Two-electron density-matrix bounds for triplet FCoO, (12e, 8o)

The model geometry, chosen for the triplet, is linear, with these bond lengths in Å: Co–O 1.58; Co–F 1.72. H is the Coulomb Hamiltonian of 12 electrons in the 8 natural orbitals of a ³B₂ CASSCF/cc-pVDZ solution, with 16 inner orbitals (10 a₁, 3 b₁, 3 b₂) kept full. This finite model is defined by its integrals in double precision, and its lower bounds say nothing about the continuum.

Orbitals (C2v labels; main atomic weights):
1 (a₁): σ on O; O 2p 86%, Co 3d 11%
2 (b₂): π(Co–O); O 2p 87%, Co 3d 12%
3 (a₁), 4 (a₂): Co 3dδ
5 (b₁): π(Co–O); O 2p 54%, Co 3d 44%
6 (b₂): π*(Co–O); Co 3d 86%, O 2p 11%
7 (a₁): σ*(Co–O); Co 3d 80%, O 2p 9%
8 (b₁): π*(Co–O); Co 3d 53%, O 2p 45%

The determinant Φ with occupations |22222110⟩ and unpaired spins up lies at −1555.5393 hartree. E is H's lowest triplet eigenvalue, in millihartree (mEh) from there, and −E will be called the correlation energy. How closely does each positivity condition bound E, and what does it forbid?

Energy bounds are rounded outwards (lower ones down, upper ones up). The gaps and percentages that follow come from the printed numbers, and are rounded down where marked ≥.

⟨H⟩ is linear in the one- and two-electron density matrices (the moments), so its minimum under conditions that every state obeys is a lower bound, here certified in interval arithmetic. The minimizing moments are called the optimum. With annihilators a, occupations n = a†a and their total N, ⟨B†B⟩ ≥ 0 for any linear combination B of monomials aa (D), a†a† (Q) or a†a (G). For aaa (T1) or a†aa (T2), the three-electron terms cancel in ⟨B†B + BB†⟩ ≥ 0. With S_z = S = 1, the sum rules are ⟨X(N↑ − 7)⟩ = ⟨X(N↓ − 5)⟩ = ⟨XS₊⟩ = 0 for X = 1 or a†a. They fix 21 ↑↑, 35 ↑↓ and 10 ↓↓ electron pairs, and 0, 3 and 3 hole pairs. The 804 distinct moments fill blocks of these sizes.
operators | A₁ | A₂ | B₁ | B₂
D, Q, ΔS_z = 0 | 18 | 14 | 16 | 16
D, Q, ΔS_z = ±1 | 5 | 7 | 8 | 8
G, ΔS_z = 0 | 36 | 28 | 32 | 32
G, ΔS_z = ±1 | 18 | 14 | 16 | 16
T1, ΔS_z = ±1/2 | 54 | 58 | 56 | 56
T1, ΔS_z = ±3/2 | 11 | 17 | 14 | 14
T2, ΔS_z = ±1/2 | 186 | 182 | 184 | 184
T2, ΔS_z = ±3/2 | 54 | 58 | 56 | 56

H couples Φ by V = 262 mEh to a function with occupations |22220112⟩ that lies Δ = 414 above it, so those two alone reach about Δ/2 − √(V² + Δ²/4) = −127. Full CI (96 ³B₂ functions) gives a state Ψ with the leading weights |22222110⟩ 0.649, |22220112⟩ 0.106, |22221111⟩ 0.074, |22112211⟩ 0.054, |22111212⟩ 0.028, |21221211⟩ 0.023 and occupations 1.969, 1.953, 1.908, 1.893, 1.614, 1.120, 1.044, 0.500. Another triplet lies only about 7.6 mEh higher, so an optimum may resemble a mixture of states more than Ψ. Ψ proves E ≤ −187.13 and is numerically exact, so a lower bound's gap to that is its own slack. Among cheaper upper bounds, CISD (41 functions) gives −165 and CISDT (84 functions) gives −186.00, with excitations counted by orbital occupations.

In the ladder, Pauli caps each spin orbital at one electron. An eigenvalue is the least value of a condition's mean square over B with coefficients of norm 1, and the last column has those below −10⁻⁵ of the next two conditions, at each optimum.
conditions | E ≥ | gap | gap over −E | seconds | eigenvalues
D | −13636 | 13448.87 | 7187% | 0.2 | Q −4.8, G −30
D+Pauli | −11690 | 11502.87 | 6147% | 0.2 | Q −1.0, G −8.1
DQ | −593 | 405.87 | 217% | 0.2 | G −0.72, T1 −0.44
DG | −309.2 | 122.07 | 65% | 0.3 | Q −0.34, T1 −0.18
DQG | −206.59 | 19.46 | 10% | 0.4 | T1 −0.074, T2 −0.15
DQG+T1 | −201.79 | 14.66 | 7.8% | 0.7 | T2 −0.054
DQG+T2 | −191.14 | 4.01 | 2.1% | 5.5 | T1 −0.022
DQG+T1+T2 | −190.45 | 3.32 | 1.8% | 5.8 | –

D alone lets orbital 6 [π*(Co–O)] hold 5.25 electrons, and Pauli closes 14% of the D gap.

The D+Pauli optimum violates Q, for example on orbitals 1 [σ on O] and 2 [π(Co–O)]. For B = a†₁↑a†₂↑, B†B = (1−n₁↑)(1−n₂↑) = 1 − n₁↑ − n₂↑ + n₁↑n₂↑ has the rounded mean 0.000 in Ψ, but −0.947 in that optimum. In all, Q closes 96% of the D+Pauli gap. Imposing this inequality alone gives E ≥ −11657, or 0.3% of the gain from Q. All of Q on these 2 orbitals gives E ≥ −11252, or 3.9% of that gain.

The DQ optimum violates G, for example on orbitals 6, 8 [π*(Co–O)]. For B = a†₆↑a₈↓, B†B = (1−n₆↑)n₈↓ = n₈↓ − n₆↑n₈↓ has the mean 0.001 in Ψ, but −0.129 in that optimum. In all, G closes 95% of the DQ gap. Imposing this inequality alone gains next to nothing. All of G on these 2 orbitals gives E ≥ −590, or 0.8% of the gain from G.

The DG optimum violates Q, for example on orbitals 5 [π(Co–O)] and 8 [π*(Co–O)]. For B = a†₅↓a†₈↑, B†B = (1−n₅↓)(1−n₈↑) = 1 − n₅↓ − n₈↑ + n₅↓n₈↑ has the mean 0.027 in Ψ, but −0.074 in that optimum. In all, Q closes 84% of the DG gap. Imposing this inequality alone gives E ≥ −308.0, or 1.2% of the gain from Q. All of Q on these 2 orbitals gives E ≥ −296.5, or 12% of that gain.

The DQG optimum violates T1, for example on orbitals 3 [Co 3dδ], 5 [π(Co–O)], 7 [σ*(Co–O)] and 8 [π*(Co–O)]. Take B₁ = a₈↓a₅↓a₃↓ and B₂ = a₈↓a₇↓a₅↓ (braces are anticommutators).
rounded mean of | Ψ | DQG
{B₁†, B₁} = n₃↓n₅↓n₈↓ + (1−n₃↓)(1−n₅↓)(1−n₈↓) = 1 − n₃↓ − n₅↓ − n₈↓ + n₃↓n₅↓ + n₃↓n₈↓ + n₅↓n₈↓ | 0.004 | 0.060
{B₂†, B₂} = n₅↓n₇↓n₈↓ + (1−n₅↓)(1−n₇↓)(1−n₈↓) | 0.024 | −0.008
{B₁†, B₂} = −[n₅↓n₈↓ − (1−n₅↓)(1−n₈↓)]a†₃↓a₇↓ = (1 − n₅↓ − n₈↓)a†₃↓a₇↓ | 0.000 | 0.058
The last column's −0.008 for B₂ is already impossible, and the cross term makes it worse. For B = B₁ − B₂, ⟨B†B + BB†⟩ = 0.060 − 0.008 − 2×0.058 = −0.064, against 0.028 in Ψ. In all, T1 closes 25% of the DQG gap. Imposing this 2×2 block alone gives E ≥ −206.42, or 3.5% of the gain from T1. All of T1 on these 4 orbitals gives E ≥ −206.42, or 3.5% of that gain.

The DQG optimum violates T2, for example on orbitals 3, 4 [Co 3dδ], 6 [π*(Co–O)], 7 [σ*(Co–O)] and 8 [π*(Co–O)]. Take B₁ = a†₇↑a₈↓a₆↓ and B₂ = a†₇↑a₄↓a₃↓.
rounded mean of | Ψ | DQG
{B₁†, B₁} = n₆↓(1−n₇↑)n₈↓ + (1−n₆↓)n₇↑(1−n₈↓) = n₇↑ − n₆↓n₇↑ + n₆↓n₈↓ − n₇↑n₈↓ | 0.700 | 0.473
{B₂†, B₂} = n₃↓n₄↓(1−n₇↑) + (1−n₃↓)(1−n₄↓)n₇↑ | 0.080 | 0.009
{B₁†, B₂} = [(1−n₇↑) + n₇↑]a†₆↓a†₈↓a₄↓a₃↓ = a†₆↓a†₈↓a₄↓a₃↓ | −0.193 | −0.100
In the last column the cross term's size exceeds the Cauchy–Schwarz limit √(0.473×0.009) = 0.065. For B = B₁ + 4B₂, ⟨B†B + BB†⟩ = 0.473 + 16×0.009 − 8×0.100 = −0.183, against 0.436 in Ψ. In all, T2 closes 79% of the DQG gap. Imposing this 2×2 block alone gives E ≥ −206.54, or 0.3% of the gain from T2. All of T2 on these 5 orbitals gives E ≥ −206.41, or 1.2% of that gain.

T2 closes 77% of the DQG+T1 gap. Its eigenvalue −0.054 at that optimum belongs to B = 0.28 a†₂↓a₅↓a₃↓ − 0.27 n₅↓a₄↓ − 0.23 a†₄↓a₈↓a₅↓ − 0.22 a†₈↓a₇↓a₆↓ + 0.22 n₂↓a₄↓ + …

The optima's moments, here and above, are uncertified. In this selection, n with no arrow counts both spins, and S is an orbital's spin.
rounded mean of | Ψ | DQG+T1+T2 | DQG+T1 | DQG | DQ
n₁ | 1.969 | 1.962 | 1.944 | 1.956 | 1.635
n₂ | 1.953 | 1.902 | 1.799 | 1.824 | 1.497
n₃ | 1.908 | 1.823 | 1.769 | 1.641 | 1.965
n₄ | 1.893 | 1.815 | 1.772 | 1.644 | 1.943
n₅ | 1.614 | 1.640 | 1.702 | 1.676 | 1.532
n₆ | 1.120 | 1.126 | 1.070 | 1.184 | 1.079
n₇ | 1.044 | 1.118 | 1.151 | 1.253 | 1.416
n₈ | 0.500 | 0.614 | 0.793 | 0.822 | 0.933
a†₈↑a†₈↓a₅↓a₅↑ | −0.255 | −0.218 | −0.169 | −0.169 | −0.125
a†₈↑a†₈↓a₄↓a₄↑ | −0.032 | −0.029 | −0.033 | −0.025 | −0.003
a†₈↑a†₈↓a₃↓a₃↑ | −0.027 | −0.023 | −0.021 | −0.018 | 0.010
S₆·S₇ | 0.208 | 0.164 | 0.120 | 0.082 | 0.057
S₅·S₇ | −0.036 | −0.032 | −0.029 | −0.034 | −0.003

So −190.45 ≤ E ≤ −187.13. CISD provably holds at least 165/206.59 ≥ 79.8% of the correlation energy by DQG, and 165/190.45 ≥ 86.6% by DQG+T1+T2.